The first gap of a non-separable three-dimensional optical lattice, without searching the zone

An atom in the infinite continuum has H = −(∂x² + 0.75∂y² + 1.5∂z²) + V, of period 2π in each coordinate, with

V = −0.8 C₁ − 0.8 C₂ − C₃ + 0.2 C₄ − 0.4 C₅ − 0.3 C₆ − 0.2 C₇
C₁ = cos x
C₂ = cos y
C₃ = cos z
C₄ = cos 2x
C₅ = cos x cos y
C₆ = cos x cos z
C₇ = cos x cos 2z

All quantities are dimensionless, and Eₙ(k) is the nth Bloch level. Bound Δ = min E₂(k) − max E₁(k).

Bounds are rounded outwards (lower ones down, upper ones up). Percentages and bounds on Δ come from the printed numbers.

First compare with separable potentials. For factors in [−1, 1], a product falls short of 1 by at most the sum of their shortfalls, and is at most the mean of their squares. Both bounds are exact at the origin:

−1 + cos x + cos y ≤ C₅ ≤ 1/2 + (1/4) cos 2x + (1/4) cos 2y
−1 + cos x + cos z ≤ C₆ ≤ 1/2 + (1/4) cos 2x + (1/4) cos 2z
−1 + cos x + cos 2z ≤ C₇ ≤ 1/2 + (1/4) cos 2x + (1/4) cos 4z
V ≥ V₋ = −0.45 − 0.8 cos x − 0.025 cos 2x − 0.8 cos y − 0.1 cos 2y − cos z − 0.075 cos 2z − 0.05 cos 4z
V ≤ V₊ = 0.9 − 1.7 cos x + 0.2 cos 2x − 1.2 cos y − 1.3 cos z − 0.2 cos 2z

Their bands are sums of one-dimensional bands, whose edges are periodic or antiperiodic levels. Leaving out the constants:

axis | V₋: band 1 starts above | V₋: band 2 starts above | V₊: band 1 ends below
x | −0.266 | 0.559 | −0.787
y | −0.336 | 0.479 | −0.576
z | −0.296 | 0.790 | −0.428

So E₁ ≤ 0.9 − 0.787 − 0.576 − 0.428 = −0.891 and, exciting along y, E₂ ≥ −0.45 − 0.266 + 0.479 − 0.296 = −0.533. That proves Δ ≥ 0.358.

Next put walls at x, y, z = ±π. Every Bloch state is allowed by free (Neumann) walls, and every state within hard (Dirichlet) walls obeys any Bloch condition. So at all k, E₂ is at least the second free level N₂, and E₁ at most the first hard level D₁. The box's states separate by parity. Term by term V ≥ −(0.8×1 + 0.8×1 + 1×1 + 0.2×1 + 0.4×1 + 0.3×1 + 0.2×1) = −3.7, and subdividing the cell proves V ≥ v = −3.31.

The factor cosⁿ(x/2) vanishes on the walls, and has ⟨−∂x²⟩ = n²/(8n − 4) and ⟨cos hx⟩ = n!²/[(n − h)!(n + h)!]. The product with n = 2, 3 and 2 has kinetic energy 1/3 + 27/80 + 1/2, and ⟨C₁⟩ = 2/3, ⟨C₂⟩ = 3/4, ⟨C₃⟩ = 2/3, ⟨C₄⟩ = 1/6, ⟨C₅⟩ = 1/2, ⟨C₆⟩ = 4/9 and ⟨C₇⟩ = 1/9. So D₁ ≤ −0.951, which with the bound from V₋ gives Δ ≥ 0.418.

N₂ is the least of the second all-even free level and the other parities' lowest ones.

In large bases of sines and cosines, Ritz's method and a Schur complement, with V ≥ −3.31 on the omitted functions, give:

walls | first function | its energy | lowest level | second level
free | 1 | 0 | [−1.105, −1.104] | [0.437, 0.438]
free | sin(z/2) | 0.875 | [0.144, 0.145] | –
free | sin(y/2) | 0.5875 | [−0.16213, −0.16212] | –
free | sin(x/2) | 0.65 | [−0.052, −0.051] | –
free | sin(y/2) sin(z/2) | 1.4625 | [1.060, 1.061] | –
free | sin(x/2) sin(z/2) | 1.45 | [0.986, 0.987] | –
free | sin(x/2) sin(y/2) | 1.1375 | [0.682, 0.683] | –
free | sin(x/2) sin(y/2) sin(z/2) | 1.9375 | [1.687, 1.688] | –
hard | cos(x/2) cos(y/2) cos(z/2) | −0.6625 | [−1.00646, −1.00645] | –

So N₂ ≥ −0.16213, from the sin(y/2) level, D₁ ≤ −1.00645, and Δ ≥ 0.84432. Conversely, E₂ ≤ −0.16212 at k = (0, 1/2, 0) and E₁ ≥ −1.00646 at (1/2, 1/2, 1/2), so Δ ≤ 0.84434. Reflected in the walls, a box's states are Bloch states, and here the walls lose nothing within the precision. Smaller bases, with at least one function for each level, fall short of that upper bound on Δ as follows.

kinetic energy up to | free functions | N₂ ≥ | D₁ ≤ | Δ ≥ | relative shortfall | time
1 | 11 | −2.32 | −0.66 | −1.66 | 297% | 76 ms
2.5 | 31 | −1.19 | −0.78 | −0.41 | 149% | 0.3 s
5 | 70 | −0.184 | −0.977 | 0.793 | 6.1% | 0.1 s
10 | 176 | −0.1624 | −1.0054 | 0.8430 | 0.16% | 0.1 s
20 | 451 | −0.16213 | −1.00644 | 0.84431 | 0.0036% | 0.3 s

Moving one pair of walls to 0 and 2π gives N₂ ≥ −1.083 and D₁ ≤ 0.065 for x; N₂ ≥ −1.094 and D₁ ≤ −0.056 for y; N₂ ≥ −1.039 and D₁ ≤ 0.196 for z. Each of these fails to separate the bands.